Lower bounds from smaller clusters, for charges (−2, +3, −3, +2) of masses (10, 3, 1.5, 1)

Four point charges move in continuous three-dimensional space, with H = Σ pᵢ²/2mᵢ + Σᵢ<ⱼ qᵢqⱼ/rᵢⱼ and ħ = 1. Particles 1 to 4 have charges −2, +3, −3, +2 and masses 10, 3, 1.5, 1. E is the bottom of the spectrum, at zero total momentum. Labels such as 12 name groups of particles. Bound E by splitting H.

Bounds are rounded outwards (lower ones down, upper ones up). Gaps, and percentages of them, come from the printed numbers.

If H is split into pieces, E is at least the sum of their ground energies. An attraction −g/r with kinetic energy νk²/2, where the momentum k is conjugate to the separation, has the ground energy −g²/(2ν). An isolated pair has ν = 1/mᵢ + 1/mⱼ:
attracting pairs | g | ν | energy alone
12 | 6 | 13/30 | −41.54
14 | 4 | 1.1 | −80/11
23 | 9 | 1 | −40.5
34 | 6 | 5/3 | −10.8

Drop the repulsions (13, 24) and divide each particle's kinetic energy equally among its attractions. Rounded down, the pairs get ν₁₂ = 0.2166; ν₁₄ = 0.55; ν₂₃ = 0.5; ν₃₄ = 5/6, so E ≥ −½[36/0.2166 + 16/0.55 + 81/0.5 + 36/(5/6)] ≥ −200.25. Better, particle 1 gives all to 12; 2 gives all to 12; 3 gives all to 23; 4 gives 0.4 to 14 and 0.6 to 34. Then ν₁₂ = 13/30; ν₁₄ = 0.4; ν₂₃ = 2/3; ν₃₄ = 0.6, and E ≥ −½[36/(13/30) + 16/0.4 + 81/(2/3) + 36/0.6] ≥ −152.29.

At zero total momentum p₁ can be eliminated, and any combination Σcₙpₙ with cⱼ − cᵢ = 1 (and c₁ = 0) is conjugate to the separation of i and j. A semidefinite program picks
k₁₂ = p₂ + 0.56p₃ + 0.32p₄, ν₁₂ = 0.391
k₁₄ = 0.07p₂ + 0.16p₃ + p₄, ν₁₄ = 0.56
k₂₃ = −0.2p₂ + 0.8p₃ + 0.19p₄, ν₂₃ = 0.862
k₃₄ = −0.05p₂ − 0.29p₃ + 0.71p₄, ν₃₄ = 0.913
To three decimals, Σνk² is 0.431p₂² + 0.765p₃² + 1.091p₄² + 0.201p₂·p₃ + 0.198p₂·p₄ + 0.205p₃·p₄, and twice the kinetic energy is 0.433p₂² + 0.767p₃² + 1.1p₄² + 0.2p₂·p₃ + 0.2p₂·p₄ + 0.2p₃·p₄. Unrounded, the latter minus the former is positive semidefinite. So E ≥ −½[36/0.391 + 16/0.56 + 81/0.862 + 36/0.913] ≥ −127.03.

A triple can also keep part of a repulsion. Each takes a positive part of the kinetic form, which fixes its three ν (rounded here, with their shares of the isolated values; the rest of each is spent in triples that lack that pair). Its energy is at least inf (hφ)/φ for its Hamiltonian h and any φ > 0 (Barta). Here log φ is a polynomial of 255 terms in compactified distances, and Bernstein expansions verify the infimum. With optimized shares:
124: potential −1.5/r₁₂ − 3.64/r₁₄ + 2.52/r₂₄, with ν₁₂ = 0.1133 (26%), ν₁₄ = 0.5648 (51%), ν₂₄ = 0.3750 (28%). Its pair 14 alone would have −11.73, and the triple is above −11.815.
123: potential −4.5/r₁₂ − 6.48/r₂₃ + 5.88/r₁₃, with ν₁₂ = 0.3191 (74%), ν₂₃ = 0.6245 (62%), ν₁₃ = 0.2715 (35%). Its pair 23 alone would have −33.62, and the triple is above −33.874.
234: potential −2.52/r₂₃ − 5.52/r₃₄ + 3.48/r₂₄, with ν₂₃ = 0.3620 (36%), ν₃₄ = 1.1746 (70%), ν₂₄ = 0.3498 (26%). Its pair 34 alone would have −12.97, and the triple is above −13.099.
134: potential −0.36/r₁₄ − 0.48/r₃₄ + 0.12/r₁₃, with ν₁₄ = 0.1440 (13%), ν₃₄ = 0.1626 (9.8%), ν₁₃ = 0.0036 (0.47%). Its pair 34 alone would have −0.7085, and the triple is above −1.304.
So E ≥ −11.815 − 33.874 − 13.099 − 1.304 ≥ −60.10.

From above, 200 correlated Gaussians give E ≤ −56.63, in ball arithmetic. Relative to that energy:
pieces | E ≥ | gap | seconds
pairs, equal shares | −200.25 | 254% | –
pairs, tuned shares | −152.29 | 169% | –
pairs, mixed momenta | −127.03 | 124% | 0.07
triples | −60.10 | 6.1% | 140
Thus −60.10 ≤ E ≤ −56.63, from the row for triples. Triples close 95% of the gap that pairs leave.

The rest is uncertified. The triples' own trial energies add up to −59.61, so up to about 14% of their gap comes from bounding them, and the rest from the splitting. With the repulsions dropped, the best triples would give about −124. In the Gaussian state the repulsion is 25.1 (13) and 15.3 (24), or 57% of the pairs' gap of 70.40. Each triple's mean in that state exceeds its bound. The last column is the loss, relative to |E|, of the best splitting without that triple and its copies.
triple | mean | excess, over all copies | loss without it
124 | −10.808 | 1.007 | 6.7%
123 | −32.907 | 0.967 | 54%
234 | −11.851 | 1.248 | 17%
134 | −1.069 | 0.235 | under 0.5%

The relaxations' optimal ⟨1/r⟩, beside the Gaussian state's:
pairs | coupling | pairs' optimum | triples' optimum | Gaussians
12 | −6 | 15.3 | 11 | 12.5
13 | +6 | dropped | 3.3 | 4.18
14 | −4 | 7.14 | 3.5 | 2.69
23 | −9 | 10.4 | 5.8 | 5.41
24 | +6 | dropped | 2.3 | 2.55
34 | −6 | 6.57 | 3.5 | 3.16